Matching powers in a factorization for a Morse-like well

(a) A particle on the line has H = −d²/dx² + V with V = (9/4)e^(−4x) − (3/2)e^(−3x) − (47/4)e^(−2x) + 5e^(−x) (ħ²/2m = 1). E₀ is its lowest energy. Choose the factorization so as to cancel as much of V as possible. Does it give E₀ exactly?
(b) As in (a), with V = (9/4)e^(−4x) − 3e^(−3x) − 11e^(−2x) + (17/2)e^(−x).
(c) As in (a), with V = (9/4)e^(−4x) − (9/2)e^(−3x) − (39/4)e^(−2x) + 12e^(−x).

Bounds are rounded outwards (lower ones down, upper ones up). Gaps and percentages come from the rounded numbers as printed.

(a) Put y = e^(−x) > 0, so that y′ = −y and V = 9y⁴/4 − 3y³/2 − 47y²/4 + 5y.

For real W(x), integrating ‖ψ′ + Wψ‖² by parts gives H = A†A + U, with A = d/dx + W and U = V + W′ − W². As A†A ≥ 0, E₀ ≥ inf U, and a number lies under U if the difference can be written with no negative term. Take W = ay² + by + k, and cancel the coefficients in U of
  y⁴: 9/4 − a² = 0, take a = −3/2
  y³: −2ab − 3/2 = 3b − 3/2 = 0, so b = 1/2
  y²: −2ak − b² − 2a − 47/4 = 3k − 9 = 0, so k = 3

With W = −3y²/2 + y/2 + 3,
  W′ = 3y² − y/2 and W² = 9y⁴/4 − 3y³/2 − 35y²/4 + 3y + 9
  U = 3y/2 − 9
  U + 9 = 3y/2 ≥ 0
so E₀ ≥ −9, though not with equality, as U isn't constant.

It pays to cancel less. For W = 14/5 − 6y²/5,
  W′ = 12y²/5 and W² = 36y⁴/25 − 168y²/25 + 196/25
  U = 81y⁴/100 − 3y³/2 − 263y²/100 + 5y − 196/25
  U + 196/25 = 81y⁴/100 − 3y³/2 − 263y²/100 + 5y = y(y − 5/3)²(81y/100 + 1/5) + y(y − 158/75)² + 4y/625 ≥ 0
so E₀ ≥ −196/25 = −7.84.

Upper bound. The mean energy of any trial state is at least E₀. Take ψ = φ = y^(15/2) e^(−5y), so that ψ′/φ = 5y − 15/2. Averaging over the normalized φ², ⟨yⁿ⁺¹⟩/⟨yⁿ⟩ = (n + 15)/10, so ⟨y⟩ = 3/2, ⟨y²⟩ = 12/5, ⟨y³⟩ = 102/25 and ⟨y⁴⟩ = 918/125. Then
  kinetic = ⟨25y² − 75y + 225/4⟩ = 60 − 225/2 + 225/4 = 15/4
  potential = ⟨9y⁴/4 − 3y³/2 − 47y²/4 + 5y⟩ = 4131/250 − 153/25 − 141/5 + 15/2 = −1287/125
and E₀ ≤ 15/4 − 1287/125 = −3273/500 < −6.54.

So −7.84 ≤ E₀ ≤ −6.54, a gap of 19% of the binding energy. Numerically (uncertified) E₀ ≈ −6.747. On the same scale the lower bounds −9.00 and −7.84 miss it by 33% and 16%, and the upper by 3.1%.

(b) Put y = e^(−x) > 0, so that y′ = −y and V = 9y⁴/4 − 3y³ − 11y² + 17y/2.

Take W = ay² + by + k, and cancel the coefficients in U of
  y⁴: 9/4 − a² = 0, take a = −3/2
  y³: −2ab − 3 = 3b − 3 = 0, so b = 1
  y²: −2ak − b² − 2a − 11 = 3k − 9 = 0, so k = 3

With W = −3y²/2 + y + 3,
  W′ = 3y² − y and W² = 9y⁴/4 − 3y³ − 8y² + 6y + 9
  U = 3y/2 − 9
  U + 9 = 3y/2 ≥ 0
so E₀ ≥ −9, though not with equality, as U isn't constant.

It pays to cancel less. For W = −3y²/2 + 7y/6 + 31/12,
  W′ = 3y² − 7y/6 and W² = 9y⁴/4 − 7y³/2 − 115y²/18 + 217y/36 + 961/144
  U = y³/2 − 29y²/18 + 47y/36 − 961/144
  U + 267/40 = y³/2 − 29y²/18 + 47y/36 + 1/720 = (1/2)y(y − 29/18)² + 5y/648 + 1/720 ≥ 0
so E₀ ≥ −267/40 > −6.68.

Upper bound. Take ψ = φ = y^(15/2) e^(−9y/2), so that ψ′/φ = 9y/2 − 15/2. Averaging over the normalized φ², ⟨yⁿ⁺¹⟩/⟨yⁿ⟩ = (n + 15)/9, so ⟨y⟩ = 5/3, ⟨y²⟩ = 80/27, ⟨y³⟩ = 1360/243 and ⟨y⁴⟩ = 2720/243. Then
  kinetic = ⟨81y²/4 − 135y/2 + 225/4⟩ = 60 − 225/2 + 225/4 = 15/4
  potential = ⟨9y⁴/4 − 3y³ − 11y² + 17y/2⟩ = 680/27 − 1360/81 − 880/27 + 85/6 = −1625/162
and E₀ ≤ 15/4 − 1625/162 = −2035/324 < −6.28.

So −6.68 ≤ E₀ ≤ −6.28, a gap of 6.2% of the binding energy. Numerically (uncertified) E₀ ≈ −6.462. On the same scale the lower bounds −9.00 and −6.68 miss it by 39% and 3.4%, and the upper by 2.8%.

(c) Put y = e^(−x) > 0, so that y′ = −y and V = 9y⁴/4 − 9y³/2 − 39y²/4 + 12y.

Take W = ay² + by + k, and cancel the coefficients in U of
  y⁴: 9/4 − a² = 0, take a = −3/2
  y³: −2ab − 9/2 = 3b − 9/2 = 0, so b = 3/2
  y²: −2ak − b² − 2a − 39/4 = 3k − 9 = 0, so k = 3

With W = −3y²/2 + 3y/2 + 3,
  W′ = 3y² − 3y/2 and W² = 9y⁴/4 − 9y³/2 − 27y²/4 + 9y + 9
  U = 3y/2 − 9
  U + 9 = 3y/2 ≥ 0
so E₀ ≥ −9, though not with equality, as U isn't constant.

It pays to cancel less. For W = −3y²/2 + 5y/3 + 5/2,
  W′ = 3y² − 5y/3 and W² = 9y⁴/4 − 5y³ − 85y²/18 + 25y/3 + 25/4
  U = y³/2 − 73y²/36 + 2y − 25/4
  U + 77/12 = y³/2 − 73y²/36 + 2y + 1/6 = (1/2)y(y − 21/10)² + (13/180)(y − 3/2)² + 7y/600 + 1/240 ≥ 0
so E₀ ≥ −77/12 > −6.42.

Upper bound. Take ψ = φ = y^(17/2) e^(−9y/2), so that ψ′/φ = 9y/2 − 17/2. Averaging over the normalized φ², ⟨yⁿ⁺¹⟩/⟨yⁿ⟩ = (n + 17)/9, so ⟨y⟩ = 17/9, ⟨y²⟩ = 34/9, ⟨y³⟩ = 646/81 and ⟨y⁴⟩ = 12920/729. Then
  kinetic = ⟨81y²/4 − 153y/2 + 289/4⟩ = 153/2 − 289/2 + 289/4 = 17/4
  potential = ⟨9y⁴/4 − 9y³/2 − 39y²/4 + 12y⟩ = 3230/81 − 323/9 − 221/6 + 68/3 = −1649/162
and E₀ ≤ 17/4 − 1649/162 = −1921/324 < −5.92.

So −6.42 ≤ E₀ ≤ −5.92, a gap of 8.1% of the binding energy. Numerically (uncertified) E₀ ≈ −6.146. On the same scale the lower bounds −9.00 and −6.42 miss it by 46% and 4.5%, and the upper by 3.7%.